How much do the electrons of Nd³²⁺ repel?

Nd³²⁺ (nickel-like neodymium) has 28 electrons and a fixed nucleus, with H = Σᵢ(−½∇ᵢ² − 60/rᵢ) + W (continuum, nonrelativistic, atomic units), where W sums 1/rᵢⱼ over 378 pairs. Bound ⟨W⟩ and ⟨Σ1/rᵢ⟩ in an exact ground state, of energy E.

Bounds are rounded outwards (lower ones down, upper ones up). The gap and percentages come from the printed numbers.

The Hartree–Fock determinant [Ar] 3d¹⁰ ¹S gives E ≤ −8730. So for any number t, a lower bound L on H + tW gives, in the ground state, t⟨W⟩ ≥ L − E ≥ L + 8730. Smearing the 28 electrons to Gaussians of width s lowers their repulsion, and their difference from a screening charge (charges q shaped like exp(−r²/a²)) has a positive Coulomb energy. Dropping that square gives Onsager's inequality W ≥ Σᵢu(rᵢ) − D, with u(r) = maxₛ[Σq erf(r/√(a² + s²))/r − 1/(√(2π)s)] and D = ΣΣqq′/√(π(a² + a′²)). That leaves independent electrons, whose lowest levels we add up. At t = 0, (q, a) = (1.6, 0.024), (5.4, 0.068), (11.3, 0.17), (9.7, 0.27) gives D ≤ 1946.92 (the unrounded sum of self-energies near 42.6, 171, 300, 139 and cross terms near 135, 119, 64.6, 376, 212, 388). At a few radii, with one term for each Gaussian and the smeared electron's self-energy last, adding the terms as rounded:

r | best s | u(r) | screened charge 60 − ru
0.01 | 0.017 | 59 + 86 + 75 + 40 − 23 = 237 | 57.6
0.02 | 0.019 | 52 + 84 + 74 + 40 − 21 = 229 | 55.4
0.05 | 0.028 | 30.2 + 71.7 + 72.0 + 39.9 − 14.2 = 199.6 | 50.0
0.1 | 0.043 | 15.9 + 49.7 + 65.5 + 38.3 − 9.3 = 160.1 | 44.0
0.2 | 0.073 | 8.0 + 26.9 + 49.4 + 33.4 − 5.5 = 112.2 | 37.6
0.5 | 0.20 | 3.20 + 10.79 + 22.44 + 18.71 − 1.99 = 53.15 | 33.4

Lower bounds on the filled levels of −½∇² − 60/r + u are 1s² −1576.47, 2s² −288.19, 2p⁶ −277.04, 3s² −95.81, 3p⁶ −90.81, 3d¹⁰ −81.37, so E ≥ −6941.74 − 1946.92 ≥ −8889. That gap, 159 or 1.8% of the upper bound's size, gets divided by t, so t can't be small, while a large t distorts the atom.

The ground state's kinetic energy is |E| (virial theorem), so rescaling it gives the sharper 2|E| − t⟨W⟩ ≤ 2√(|E||L|). As |E| − √(|E||L|) grows with |E| here, 8730 may stand for |E|. The table shows both versions.

t | L | ⟨W⟩, plain | ⟨W⟩, rescaled
−1 | −10800 | ≤ 2070 | ≤ 1960
−0.95 | −10697 | ≤ 2071 | ≤ 1966
−0.7 | −10189 | ≤ 2085 | ≤ 2004
−0.5 | −9799 | ≤ 2138 | ≤ 2077
−0.2 | −9242 | ≤ 2560 | ≤ 2524
0.2 | −8552 | ≥ 890 | ≥ 894
0.5 | −8074 | ≥ 1312 | ≥ 1337
0.7 | −7777 | ≥ 1361 | ≥ 1400
1 | −7364 | ≥ 1366 | ≥ 1424
1.5 | −6794 | ≥ 1290 | ≥ 1371
2 | −6396 | ≥ 1167 | ≥ 1257

At t = −1, the repulsion is gone, and L = −60²(2/2 + 8/8 + 18/18). Hence ⟨W⟩ ≤ 2(8730 − √(8730 × 10800))/(−1) ≤ 1960.

At t = 1, with u and D multiplied by 2, (q, a) = (1.8, 0.026), (6, 0.077), (9.5, 0.22), (10.5, 0.41) gives 2D ≤ 2968.75 (the unrounded sum of self-energies near 99.4, 373, 327, 215 and cross terms near 300, 174, 104, 552, 341, 484) and, per electron, the lower bounds 1s² −1418.93, 2s² −178.52, 2p⁶ −160.23, 3s² −24.93, 3p⁶ −18.71, 3d¹⁰ −7.61, so H + tW ≥ −4394.50 − 2968.75 ≥ −7364. Hence ⟨W⟩ ≥ 2(8730 − √(8730 × 7364))/1 ≥ 1424.

So 1424 ≤ ⟨W⟩ ≤ 1960, around the determinant's 1855. The width is 29% of that value and 3.4 times the energy gap, and rescaling removed 24% of the plain interval. The virial theorem also gives 60⟨Σ1/rᵢ⟩ = ⟨W⟩ + 2|E|, so ⟨Σ1/rᵢ⟩ is between (1424 + 17460)/60 ≥ 314.7 and (1960 + 17778)/60 ≤ 329.0. The determinant has 2 × 59.47 + 2 × 13.82 + 6 × 13.82 + 2 × 5.27 + 6 × 5.19 + 10 × 5.08 ≈ 322.0, subshell by subshell. The ratio of repulsion to nuclear attraction, ⟨W⟩/(⟨W⟩ + 2|E|), lies between 0.074 and 0.101.